Glauber dynamics of the Ising model with mixed couplings in a field on the anisotropic honeycomb lattice

Every site of the anisotropic honeycomb lattice (each site has 2 zigzag bonds and 1 vertical bond) has a spin + or −. A configuration's weight has a factor 4 per zigzag bond with equal spins, 4/5 per vertical bond with equal spins and 2 per +. At rate 1 each site is redrawn given the rest. Bound the generator's least nonzero decay rate Δ, for all large periodic systems whose sides are multiples of 6 cells.

All bounds and ranges are rounded outwards (lower limits down, upper ones up). The percentage width comes from the printed bounds.

Dobrushin's bound. A one-site difference between two coupled copies heals at rate 1. It spreads to a neighbour no faster than its influence, the total variation by which it changes that neighbour's law. So Δ ≥ 1 − Σ influence. Throughout, outside neighbours are treated as independent, even if shared or adjacent, which only adds cases. A site's law, as one neighbour (the partner) changes, with one row for each value of its odds:
other neighbours | odds +:− without the partner | P(+) if the partner is +, − | influence
zigzag bond:
zigzag +, vertical + | 32:5 | 128/133, 8/13 | 600/1729
zigzag +, vertical − | 10:1 | 40/41, 5/7 | 75/287
zigzag −, vertical + | 2:5 | 8/13, 1/11 | 75/143
zigzag −, vertical − | 5:8 | 5/7, 5/37 | 150/259
vertical bond:
zigzag ++ | 32:1 | 128/133, 40/41 | 72/5453
zigzag +− | 2:1 | 8/13, 5/7 | 9/91
zigzag −− | 1:8 | 1/11, 5/37 | 18/407
Here 1 − (2·150/259 + 1·9/91) is about −0.26, so it fails.

Pairs. Minus the generator is a sum H of projectors hₓ = 1 − (conditional average over site x), which commute unless adjacent, so H² ≥ H + Σ{h,h′} over bonds. Also {h,h′} ≥ −c(h + h′), with c the two sites' maximal correlation given the rest. The largest distinct values:
bond | their odds without each other | joint weights | c²
zigzag | 5:8, 5:8 | [[25,10], [10,64]] | 1500²/(35·74·35·74) = 22500/67081
vertical | 2:1, 2:1 | [[8,5], [5,2]] | 9²/(13·7·13·7) = 81/8281
So the largest c on each bond equals the largest influence, and this gains nothing on Dobrushin.

Clusters. A semidefinite program shares the products in H² among the bonds and the connected sets of k sites, so that each set's Σb{h,h′} + Σah is ≥ 0 for every boundary. Then Δ ≥ 1 − Σa, summed over the sets that contain a site.
k | shapes | boundary cases | Δ ≥ (each a constant) | Δ ≥ (each a depends on the neighbours) | unknowns in the latter | seconds
2 | 2 | 16 | fails (≈ −0.26) | none | 14 | 0.03
3 | 2 | 60 | fails (≈ −0.099) | 0.0760 | 55 | 0.2
4 | 5 | 187 | fails (≈ −0.0098) | 0.108 | 132 | 2
5 | 8 | 698 | 0.0248 | 0.129 | 345 | 69
Without the positive products of non-neighbours, k = 5 gives 0.0274.

Upper bound. Δ ≤ ⟨H²⟩/⟨H⟩ for any test function. Take Σεₓuₓ, with u = 1, −1 on +, − and ε changing sign across vertical bonds only. With dₓ = hₓuₓ, the ratio is 1 + 2Σ_bonds Re(ε*ε′)⟨dd′⟩/Σ_sites |ε|²⟨d²⟩. Each average lies between its extremes over all boundary conditions of a surrounding patch:
patch | ⟨d²⟩ | ⟨dd′⟩ zigzag | ⟨dd′⟩ vertical | Δ ≤
6 sites (0.02 s) | 0.158 to 0.527 | −0.227 to −0.047 | 0.0037 to 0.0274 | 0.815
10 sites (0.02 s) | 0.185 to 0.453 | −0.211 to −0.056 | 0.0045 to 0.024 | 0.743
14 sites (0.06 s) | 0.217 to 0.429 | −0.183 to −0.072 | 0.0051 to 0.0197 | 0.653
20 sites (1 s) | 0.237 to 0.39 | −0.168 to −0.084 | 0.0059 to 0.0156 | 0.555
Per cell, the last is 1 + (−4·0.084 − 2·0.0059)/(2·0.39). So 0.129 ≤ Δ ≤ 0.555, a width of 77% of the upper bound.